Uncertainty principles compared for a quadratic-plus-quartic potential in three dimensions

(a) A particle in three dimensions has H = −∇² + V with V = r⁴/4 + r²/2 (ħ²/2m = 1). E₀ is its lowest energy with angular momentum ℓ = 3. Find which inequalities for the kinetic energy T bound E₀, and how well.
(b) As in (a), with V = r⁴/4 + r².
(c) As in (a), with V = r⁴/4 + 2r².

Bounds are rounded outwards (lower ones down, upper ones up). Gaps and percentages come from the rounded numbers as printed.

(a) Writing ψ = r³Yf(r), with Y a spherical harmonic, makes f a radial function in 9 dimensions, with ∇²f = f″ + 8f′/r and weight r⁸.

The radial field r^q has divergence (q + 8)r^(q − 1), so Cauchy–Schwarz gives 4T⟨r^(2q)⟩ ≥ (q + 8)²⟨r^(q − 1)⟩². The power means ⟨r^k⟩^(1/k) grow with k.

Hardy, q = −1. T ≥ (49/4)⟨1/r²⟩, so H ≥ U = r⁴/4 + r²/2 + 49/(4r²), and
  r²(U − 123/16) = r⁶/4 + r⁴/2 − 123r²/16 + 49/4 = (r² − 5/2)²(r²/4 + 3/4) + (r² − 11/4)² ≥ 0
gives E₀ ≥ 123/16 = 7.6875.

Coulomb, q = 0. With s = 1/⟨1/r⟩, T ≥ 16/s², while ⟨r⁴⟩ ≥ s⁴ and ⟨r²⟩ ≥ s². So ⟨H⟩ ≥ F = s⁴/4 + s²/2 + 16/s², and
  s²(F − 9) = s⁶/4 + s⁴/2 − 9s² + 16 = (s² − 3)²(s²/4 + 1) + (s² − 21/8)² + 7/64 ≥ 0
gives E₀ ≥ 9.

Heisenberg, q = 1. With s = √⟨r²⟩, T ≥ 81/(4s²), while ⟨r⁴⟩ ≥ s⁴ and ⟨r²⟩ = s². So ⟨H⟩ ≥ F = s⁴/4 + s²/2 + 81/(4s²), and
  s²(F − 167/16) = s⁶/4 + s⁴/2 − 167s²/16 + 81/4 = (1/4)s²(s² − 7/2)² + (9/4)(s² − 3)² ≥ 0
gives E₀ ≥ 167/16 = 10.4375.

Upper bound. The mean energy of any trial state is at least E₀. The state f = e^(−ar²/2) has ⟨rⁿ⁺²⟩/⟨rⁿ⟩ = (n + 9)/(2a), and kinetic energy 9a/2. So ⟨H⟩ = 9a/2 + 99/(16a²) + 9/(4a), which has a minimum near a = 1.52, and a = 3/2 gives E₀ ≤ 27/4 + 11/4 + 3/2 = 11.

A more flexible state does better. Take f = (1 + r²/2)φ with φ = e^(−15r²/16), so that f′/φ = −15r³/16 − 7r/8. Averaging over the normalized φ², ⟨rⁿ⁺²⟩/⟨rⁿ⟩ = 4(n + 9)/15, so ⟨r²⟩ = 12/5, ⟨r⁴⟩ = 176/25, ⟨r⁶⟩ = 9152/375 and ⟨r⁸⟩ = 36608/375. Then
  norm = ⟨r⁴/4 + r² + 1⟩ = 44/25 + 12/5 + 1 = 129/25
  kinetic = ⟨225r⁶/256 + 105r⁴/64 + 49r²/64⟩ = 429/20 + 231/20 + 147/80 = 2787/80
  potential = ⟨r⁸/16 + 3r⁶/8 + 3r⁴/4 + r²/2⟩ = 2288/375 + 1144/125 + 132/25 + 6/5 = 326/15
and E₀ ≤ (2787/80 + 326/15)/(129/25) = 67885/6192 < 10.9634.

So 10.4375 ≤ E₀ ≤ 10.9634, a gap of 4.8% of the height above the bottom of the well. Numerically (uncertified) E₀ ≈ 10.95973. On the same scale the lower bounds 7.6875, 9.0000 and 10.4375 miss it by 30%, 18% and 4.8%, and the upper bounds 11.0000 and 10.9634 by 0.37% and 0.033%.

(b) Hardy, q = −1. T ≥ (49/4)⟨1/r²⟩, so H ≥ U = r⁴/4 + r² + 49/(4r²), and
  r²(U − 143/16) = r⁶/4 + r⁴ − 143r²/16 + 49/4 = (1/4)r²(r² − 5/2)² + (9/4)(r² − 7/3)² ≥ 0
gives E₀ ≥ 143/16 = 8.9375.

Coulomb, q = 0. With s = 1/⟨1/r⟩, T ≥ 16/s², while ⟨r⁴⟩ ≥ s⁴ and ⟨r²⟩ ≥ s². So ⟨H⟩ ≥ F = s⁴/4 + s² + 16/s², and
  s²(F − 167/16) = s⁶/4 + s⁴ − 167s²/16 + 16 = (1/4)s²(s² − 5/2)² + (9/4)(s² − 8/3)² ≥ 0
gives E₀ ≥ 167/16 = 10.4375.

Heisenberg, q = 1. With s = √⟨r²⟩, T ≥ 81/(4s²), while ⟨r⁴⟩ ≥ s⁴ and ⟨r²⟩ = s². So ⟨H⟩ ≥ F = s⁴/4 + s² + 81/(4s²), and
  s²(F − 239/20) = s⁶/4 + s⁴ − 239s²/20 + 81/4 = (s² − 3)²(s²/4 + 1/2) + 2(s² − 14/5)² + 7/100 ≥ 0
gives E₀ ≥ 239/20 = 11.95.

Upper bound. The state f = e^(−ar²/2) has ⟨rⁿ⁺²⟩/⟨rⁿ⟩ = (n + 9)/(2a), and kinetic energy 9a/2. So ⟨H⟩ = 9a/2 + 99/(16a²) + 9/(2a), which has a minimum near a = 1.64, and a = 5/3 gives E₀ ≤ 15/2 + 891/400 + 27/10 = 4971/400 = 12.4275.

A more flexible state does better. Take f = (1 + r²/2)φ with φ = e^(−r²), so that f′/φ = −r³ − r. Averaging over the normalized φ², ⟨rⁿ⁺²⟩/⟨rⁿ⟩ = (n + 9)/4, so ⟨r²⟩ = 9/4, ⟨r⁴⟩ = 99/16, ⟨r⁶⟩ = 1287/64 and ⟨r⁸⟩ = 19305/256. Then
  norm = ⟨r⁴/4 + r² + 1⟩ = 99/64 + 9/4 + 1 = 307/64
  kinetic = ⟨r⁶ + 2r⁴ + r²⟩ = 1287/64 + 99/8 + 9/4 = 2223/64
  potential = ⟨r⁸/16 + r⁶/2 + 5r⁴/4 + r²⟩ = 19305/4096 + 1287/128 + 495/64 + 9/4 = 101385/4096
and E₀ ≤ (2223/64 + 101385/4096)/(307/64) < 12.4012.

So 11.9500 ≤ E₀ ≤ 12.4012, a gap of 3.6% of the height above the bottom of the well. Numerically (uncertified) E₀ ≈ 12.39687. On the same scale the lower bounds 8.9375, 10.4375 and 11.9500 miss it by 28%, 16% and 3.6%, and the upper bounds 12.4275 and 12.4012 by 0.25% and 0.035%.

(c) Hardy, q = −1. T ≥ (49/4)⟨1/r²⟩, so H ≥ U = r⁴/4 + 2r² + 49/(4r²), and
  r²(U − 11) = r⁶/4 + 2r⁴ − 11r² + 49/4 = (r² − 2)²(r²/4 + 3) + 1/4 ≥ 0
gives E₀ ≥ 11.

Coulomb, q = 0. With s = 1/⟨1/r⟩, T ≥ 16/s², while ⟨r⁴⟩ ≥ s⁴ and ⟨r²⟩ ≥ s². So ⟨H⟩ ≥ F = s⁴/4 + 2s² + 16/s², and
  s²(F − 77/6) = s⁶/4 + 2s⁴ − 77s²/6 + 16 = (1/4)s²(s² − 2)² + 3(s² − 83/36)² + 23/432 ≥ 0
gives E₀ ≥ 77/6 > 12.8333.

Heisenberg, q = 1. With s = √⟨r²⟩, T ≥ 81/(4s²), while ⟨r⁴⟩ ≥ s⁴ and ⟨r²⟩ = s². So ⟨H⟩ ≥ F = s⁴/4 + 2s² + 81/(4s²), and
  s²(F − 117/8) = s⁶/4 + 2s⁴ − 117s²/8 + 81/4 = (s² − 5/2)²(s²/4 + 81/25) + s⁴/100 + s²/80 ≥ 0
gives E₀ ≥ 117/8 = 14.625.

Upper bound. The state f = e^(−ar²/2) has ⟨rⁿ⁺²⟩/⟨rⁿ⟩ = (n + 9)/(2a), and kinetic energy 9a/2. So ⟨H⟩ = 9a/2 + 99/(16a²) + 9/a, which has a minimum near a = 1.86, and a = 11/6 gives E₀ ≤ 33/4 + 81/44 + 54/11 = 15.

A more flexible state does better. Take f = (1 + 3r²/8)φ with φ = e^(−9r²/8), so that f′/φ = −27r³/32 − 3r/2. Averaging over the normalized φ², ⟨rⁿ⁺²⟩/⟨rⁿ⟩ = 2(n + 9)/9, so ⟨r²⟩ = 2, ⟨r⁴⟩ = 44/9, ⟨r⁶⟩ = 1144/81 and ⟨r⁸⟩ = 11440/243. Then
  norm = ⟨9r⁴/64 + 3r²/4 + 1⟩ = 11/16 + 3/2 + 1 = 51/16
  kinetic = ⟨729r⁶/1024 + 81r⁴/32 + 9r²/4⟩ = 1287/128 + 99/8 + 9/2 = 3447/128
  potential = ⟨9r⁸/256 + 15r⁶/32 + 7r⁴/4 + 2r²⟩ = 715/432 + 715/108 + 77/9 + 4 = 8999/432
and E₀ ≤ (3447/128 + 8999/432)/(51/16) < 14.9838.

So 14.6250 ≤ E₀ ≤ 14.9838, a gap of 2.4% of the height above the bottom of the well. Numerically (uncertified) E₀ ≈ 14.98209. On the same scale the lower bounds 11.0000, 12.8333 and 14.6250 miss it by 27%, 14% and 2.4%, and the upper bounds 15.0000 and 14.9838 by 0.12% and 0.011%.